A ground-state bootstrap for the fully frustrated transverse-field Ising ladder

Each cell n ∈ ℤ has two spins ½, with Pauli matrices (Xₙ, Yₙ, Zₙ) and (X′ₙ, Y′ₙ, Z′ₙ), and

H = Σₙ [−XₙXₙ₊₁ + X′ₙX′ₙ₊₁ − XₙX′ₙ − 0.5 (Zₙ + Z′ₙ)].

Without a trial state, bound ⟨X′ₙX′ₙ₊₁⟩ and the energy per cell, e, in every translation-invariant ground state.

Bounds are rounded outwards (lower ones down, upper ones up). Widths and percentages come from the printed bounds.

A ground state is stationary and no local operator A can lower its energy, so ⟨[H, A]⟩ = 0 and ⟨A†[H, A]⟩ ≥ 0. For example,

[H, Xₙ] = 2i(−0.5Yₙ),
[H, Zₙ] = 2i(YₙX′ₙ + Xₙ₋₁Yₙ + YₙXₙ₊₁),
[H, X′ₙ] = 2i(−0.5Y′ₙ),
[H, Z′ₙ] = 2i(XₙY′ₙ − X′ₙ₋₁Y′ₙ − Y′ₙX′ₙ₊₁).

A semidefinite program over locally translation-invariant density matrices on five spins (ordered 1, 1′, 2, …) gives only ⟨X′ₙX′ₙ₊₁⟩ ≥ −1. Each line adds one equation, or the real part of one inequality, rescaled and with its strings translated to the origin. It was picked for its gain and brevity, from up to 12 violated ones tried at that step. Its value at the previous optimum and the program's new bound follow. Any last steps that gained almost nothing are left out.
- A = X₁ + iY₁ − Z₁X′₁: ⟨4Z₁ + Z′₁ + 5X₁X′₁ + Y₁Y′₁ − 4X′₁X₂ + 8X₁X₂ − 4X₁X′₂ + 2Z₁X′₁X₂ + 2X₁Z₂X′₂⟩ ≥ 6 (was 0.00), and still ⟨X′ₙX′ₙ₊₁⟩ ≥ −1.
- A = 3X′₁ + iY′₁: ⟨5Z′₁ + X₁X′₁ − 2X′₁X′₂⟩ ≥ 3 (was 2.15), and now ⟨X′ₙX′ₙ₊₁⟩ ≥ −0.998.
- A = X₁ + iY₁ + X′₁: ⟨4Z₁ + Z′₁ + X₁X′₁ − Y₁Y′₁ + 4X₁X₂ + 2Z₁X′₁X₂ + 2X₁Z₂X′₂⟩ ≥ 2 (was −0.83), and now ⟨X′ₙX′ₙ₊₁⟩ ≥ −0.992.

Starting afresh from ⟨X′ₙX′ₙ₊₁⟩ ≤ 1:
- A = 3Z′₁ − iX₁Y′₁: ⟨Z₁ + Z′₁ + 20X₁X′₁ + 12X′₁X₂ − 40X′₁X′₂ + 12X₁X′₂⟩ ≥ 12 (was −40.00), and now ⟨X′ₙX′ₙ₊₁⟩ ≤ 0.608.
- A = 2X′₁ + 2iY′₁ + X₁Z′₁: ⟨Z₁ + 4Z′₁ + 8X₁X′₁ − 2Y₁Y′₁ − 8X′₁X₂ − 20X′₁X′₂ − 8X₁X′₂ + 4X′₁X₂Z′₂ + 4X₁Z′₁X′₂⟩ ≥ 0 (was −19.74), and now ⟨X′ₙX′ₙ₊₁⟩ ≤ 0.343.
- A = X₁Y′₁: ⟨2Z′₁ − X₁X′₁ + Y₁Y′₁ − 2X′₁X₂Z′₂ − 2X₁Z′₁X′₂⟩ = 0 (was −2.79), and now ⟨X′ₙX′ₙ₊₁⟩ ≤ 0.281.
- A = X′₁ + iY′₁ + Z′₁X₂: ⟨Z₁ + 2Z′₁ − X′₁X₂ − Y′₁Y₂ + 4X₁X₂ − 8X′₁X′₂ − 4X′₁X₃ − 2X₁Z′₁X₂ + 2Z′₁X₂X′₂ + 2X′₁Z′₂X₃⟩ ≥ 2 (was −2.23), and now ⟨X′ₙX′ₙ₊₁⟩ ≤ 0.266.

Starting afresh from e ≤ 2.240:
- A = X′₁X₂ + iX′₁Y₂ − 2Y′₁Y₂: ⟨5Z₁ + 5Z′₁ + 9X₁X′₁ − 3Z′₁Z₂ + 10X₁X₂ − 8X′₁X′₂ − 4X₁Z′₁X₂ − 4Z′₁X₂X′₂ − 4Z′₁X₂X₃⟩ ≥ 3 (was −25.64), and now e ≤ 0.661.
- A = X₂ + 2iY₂ + 2iZ′₁Y₂: ⟨9Z₁ − 4Z′₁ + 24X₁X′₁ + 8Z′₁Z₂ + 32X₁X₂ − 16X′₁X′₂ + 16X₁Z′₁X₂ + 16Z′₁X₂X′₂ + 16Z′₁X₂X₃⟩ ≥ 4 (was −62.10), and now e ≤ 0.213.
- A = X′₁ + 2iY′₁ − X₁Z′₁: ⟨Z₁ + 7Z′₁ + 11X₁X′₁ + Y₁Y′₁ + 8X′₁X₂ − 20X′₁X′₂ + 8X₁X′₂ − 2X′₁X₂Z′₂ − 2X₁Z′₁X′₂⟩ ≥ 12 (was −22.46), and now e ≤ −0.073.

The state may be averaged over complex conjugation and over the Pauli strings that commute with H, which settles many equations. With the remaining ones that fit the window (for single strings A within it), and the inequalities of all A on k adjacent spins, the bounds are as follows. Widths are those of e, relative to the estimate |e| ≈ 2.16342 from the trial state below.

spins | k | equations | ⟨X′ₙX′ₙ₊₁⟩ | e | width / |e| | time
4 | 1 | 2 | −0.976 to 0.187 | −2.289 to −1.046 | 57% | 0.1 s
5 | 2 | 16 | −0.953 to 0.141 | −2.2348 to −1.410 | 38% | 0.4 s
6 | 3 | 80 | −0.917 to −0.164 | −2.190 to −1.616 | 27% | 10 s

A matrix-product state of bond dimension 16 has ⟨X′ₙX′ₙ₊₁⟩ = −0.8752 and proves e ≤ −2.16342. On five spins:

conditions | ⟨X′ₙX′ₙ₊₁⟩
equations only | −1 to 1
equations, k = 1 | −0.970 to 0.176
equations, k = 2 | −0.953 to 0.141
e ≤ −2.16342 only | −0.990 to −0.477
equations, k = 2, e ≤ −2.16342 | −0.944 to −0.546

The interval from commutators, of width 1.094, is 2.1 times wider than the one from the trial energy, of width 0.513. On five spins positivity alone gives e ≥ −2.2394, and commutators raise that to −2.2348, closing about 6% of its gap to −2.16342. Without a trial state, the best bounds are −0.917 ≤ ⟨X′ₙX′ₙ₊₁⟩ ≤ −0.164 and −2.190 ≤ e ≤ −1.616. They come from the first table's row for six spins. The programs' certificates are not printed.